A spin-8 Bose gas with collision energies 2, 9, 0, 2, 7, 5, 9, 4, 8: bounds for all particle numbers

N bosons of spin f = 8 share one spatial mode, so each has 17 states. With n_F the number of pairs of total spin F = 0, 2, 4, 6, 8, 10, 12, 14, 16,
H = 2 n₀ + 9 n₂ + 2 n₆ + 7 n₈ + 5 n₁₀ + 9 n₁₂ + 4 n₁₄ + 8 n₁₆.
Bound the ground-state energy E_N for every N, and the energy per pair e = lim 2E_N/N².

Bounds are rounded outwards (lower ones down, upper ones up), and the certificate's constant down. Gaps and percentages come from the printed numbers, and pair fractions are rounded to sum to 1.

The energy per pair is linear in the fractions x_F of pairs with each F, and any condensate bounds it from above. In one Zeeman state the x_F are squared Clebsch–Gordan coefficients, and the energies are about 8 for |8⟩, 6.065 for |7⟩, 7.345 for |6⟩, 6.570 for |5⟩, 6.799 for |4⟩, 5.915 for |3⟩, 5.309 for |2⟩, 6.076 for |1⟩ and 5.790 for |0⟩. The lowest has x = (0, 0, 630/4199, 756/7429, 2772/28405, 2288/22287, 25025/215441, 2002/13547, 88088/310155). Among all superpositions of two Zeeman states, the following have the two lowest interior minima. The state √p |5⟩ + √(1 − p) |−2⟩ has at most 6.5702 p² + 5.3086 (1 − p)² + 7.1300 p(1 − p), which is at most 4.669 at p = 0.367. The state √p |8⟩ + √(1 − p) |−7⟩ has at most 8 p² + (188/31) (1 − p)² + 5.7392 p(1 − p), which is at most 4.839 at p = 0.384. Varying all 17 amplitudes gives e ≤ 4.577, with x ≈ (0.0001, 0.0045, 0.1768, 0.0780, 0.0445, 0.1920, 0.0756, 0.2501, 0.1784).

For k = 1, …, 16, the rank-k multipole's square, N + 2 Σ R_k(F) n_F with the 6j symbol R_k(F) = 17{8 8 F; 8 8 k}, isn't negative. So G_k = Σ R_k(F) x_F ≥ −1/(N − 1), which tends to 0. Minimizing over the x_F under such conditions bounds e from below. Start from e ≥ 0 at x₄ = 1, and each time impose the violated one that gains most. Only the closest runners-up are named, and bounds come from the unrounded minima.
1. G₁ = (−72 x₀ − 69 x₂ − 62 x₄ − 51 x₆ − 36 x₈ − 17 x₁₀ + 6 x₁₂ + 33 x₁₄ + 64 x₁₆)/72 is −31/36 there. Imposing G₁ ≥ 0 gives e ≥ 2.610, at x₄ = 33/95 and x₁₄ = 62/95. In its place, G₁₃ (which was −0.095) would give 1.481, G₃ (which was −0.29) would give 1.218 and G₁₁ (which was −0.37) would give 1.063.
2. G₃ = (−1596 x₀ − 1211 x₂ − 469 x₄ + 301 x₆ + 714 x₈ + 505 x₁₀ − 231 x₁₂ − 735 x₁₄ + 784 x₁₆)/1596 is −0.403 there. Imposing G₃ ≥ 0 gives e ≥ 3.688, at x₄ ≈ 0.478, x₁₄ ≈ 0.122 and x₁₆ ≈ 0.400. In its place, G₄ (which was −0.19) would give 3.082, G₁₃ (which was −0.032) would give 3.009 and G₁₁ (which was −0.12) would give 2.880.
3. G₁₃ ≈ −x₀ + 0.3969 x₂ − 0.095 x₄ − 0.202 x₆ + 0.354 x₈ + 0.202 x₁₀ + 0.0282 x₁₂ + 0.001 x₁₄ + 5×10⁻⁶ x₁₆ is −0.0453 there. Imposing G₁₃ ≥ 0 gives e ≥ 3.897, at x₄ ≈ 0.354, x₁₀ ≈ 0.165, x₁₄ ≈ 0.194 and x₁₆ ≈ 0.287. In its place, G₆ (which was −0.13) would give 3.739.
4. G₆ = (136344 x₀ + 33787 x₂ − 57638 x₄ − 14231 x₆ + 48156 x₈ − 12701 x₁₀ − 29146 x₁₂ + 47489 x₁₄ + 10816 x₁₆)/136344 is −0.075 there. Imposing G₆ ≥ 0 gives e ≥ 3.978, at x₄ ≈ 0.191, x₆ ≈ 0.123, x₁₀ ≈ 0.211, x₁₄ ≈ 0.281 and x₁₆ ≈ 0.194. In its place, G₁₄ (which was −0.090) would give 3.976.
5. G₄ = (8892 x₀ + 5421 x₂ − 217 x₄ − 3759 x₆ − 2466 x₈ + 1885 x₁₀ + 3081 x₁₂ − 2535 x₁₄ + 2704 x₁₆)/8892 is −0.033 there. Imposing G₄ ≥ 0 gives e ≥ 4.031, at x₀ ≈ 0.0086, x₄ ≈ 0.2031, x₆ ≈ 0.0918, x₁₀ ≈ 0.2284, x₁₄ ≈ 0.2640 and x₁₆ ≈ 0.2041. In its place, G₉ (which was −0.039) would give 4.026.
6. G₉ = (−17480 x₀ + 5175 x₂ + 690 x₄ − 3915 x₆ + 5084 x₈ − 5309 x₁₀ + 5110 x₁₂ + 2761 x₁₄ + 64 x₁₆)/17480 is −0.048 there. Imposing G₉ ≥ 0 gives e ≥ 4.090, at x₀ ≈ 0.009, x₄ ≈ 0.261, x₆ ≈ 0.057, x₈ ≈ 0.047, x₁₀ ≈ 0.138, x₁₄ ≈ 0.242 and x₁₆ ≈ 0.246. In its place, G₁₄ (which was −0.0021) would give 4.037.
7. G₁₁ = (−78660 x₀ + 38985 x₂ − 29325 x₄ + 25845 x₆ − 25074 x₈ + 19861 x₁₀ + 17561 x₁₂ + 1721 x₁₄ + 16 x₁₆)/78660 is −0.062 there. Imposing G₁₁ ≥ 0 gives e ≥ 4.277, at x₂ ≈ 0.032, x₄ ≈ 0.221, x₆ ≈ 0.114, x₈ ≈ 0.019, x₁₀ ≈ 0.119, x₁₄ ≈ 0.232 and x₁₆ ≈ 0.263. In its place, G₁₄ (which was −0.023) would give 4.219.
8. G₁₄ ≈ x₀ − 0.18202 x₂ − 0.28509 x₄ + 0.3483 x₆ + 0.28856 x₈ + 0.0667 x₁₀ + 0.00551 x₁₂ + 0.00014 x₁₄ + 5×10⁻⁷ x₁₆ is −0.016 there. Imposing G₁₄ ≥ 0 gives e ≥ 4.376, at x₀ ≈ 0.005, x₂ ≈ 0.011, x₄ ≈ 0.202, x₆ ≈ 0.104, x₈ ≈ 0.031, x₁₀ ≈ 0.141, x₁₂ ≈ 0.044, x₁₄ ≈ 0.237 and x₁₆ ≈ 0.225.
All 16 now hold. As Σ x_F = 1,
2 x₀ + 9 x₂ + 2 x₆ + 7 x₈ + 5 x₁₀ + 9 x₁₂ + 4 x₁₄ + 8 x₁₆ ≥ 4.376 + 1.25 G₁ + 1.374 G₃ + 2.568 G₁₃ + 0.3845 G₆ + 5.85 G₄ + 7.364 G₉ + 2.3 G₁₁ + 6.245 G₁₄,
so for every N, 4.376 N(N − 1) − 27.3355 N ≤ 2E_N ≤ 4.577 N(N − 1). This certificate is rounded.

Unrounded, the best condensate has, for k ≤ 8, G₁ ≈ 0, G₂ ≈ 0.086, G₃ ≈ 0.0014, G₄ ≈ 0.0031, G₅ ≈ 0.075, G₆ ≈ 0.0012, G₇ ≈ 0.19, G₈ ≈ 0.053. With its energy rounded up to 4.577, the excess of 0.201 over 4.376 comes from the certificate's terms (multiplier times value in the unrounded state), led by 2.568·0.0261 for G₁₃ (33%), 7.364·0.00767 for G₉ (28%), 2.3·0.0185 for G₁₁ (21%), 5.85·0.00305 for G₄ (9%) and 6.245·0.00209 for G₁₄ (6%). The other 3% is rounding and smaller terms.

Any q of the bosons have at least the q-particle ground energy, so that energy per pair also bounds e. It can be taken for the plain H, or after subtracting the best multiples of the G_k.
q | levels | e ≥, plain | e ≥, with G_k | gap | time
2 | 9 | 0.000 | 4.376 | 15% | 3 ms
3 | 41 | 2.003 | 4.376 | 15% | 0.2 s
4 | 177 | 2.694 | 4.376 | 15% | 0.4 s
Gaps are shares of 902/153 − 4.577, the gain over the mean pair energy. So 4.376 ≤ e ≤ 4.577. With the energy capped at that upper bound, the linear program proves that the optimal condensate has x₀ ≤ 0.016 and a spin per boson, √(72 G₁), of at most 3.24.

At finite N, the bounds on E_N are:
N | ≥ (same certificate) | ≥ (linear program at this N) | ≤ (diagonalization) | ≤ (condensate)
4 | −28.5 | 10.0 | 16.2 | 27.5
5 | −24.6 | 21.7 | 32.3 | 45.8
6 | −16.4 | 37.1 | 51.5 | 68.7
8 | 13.1 | 79.4 | 103.5 | 128.2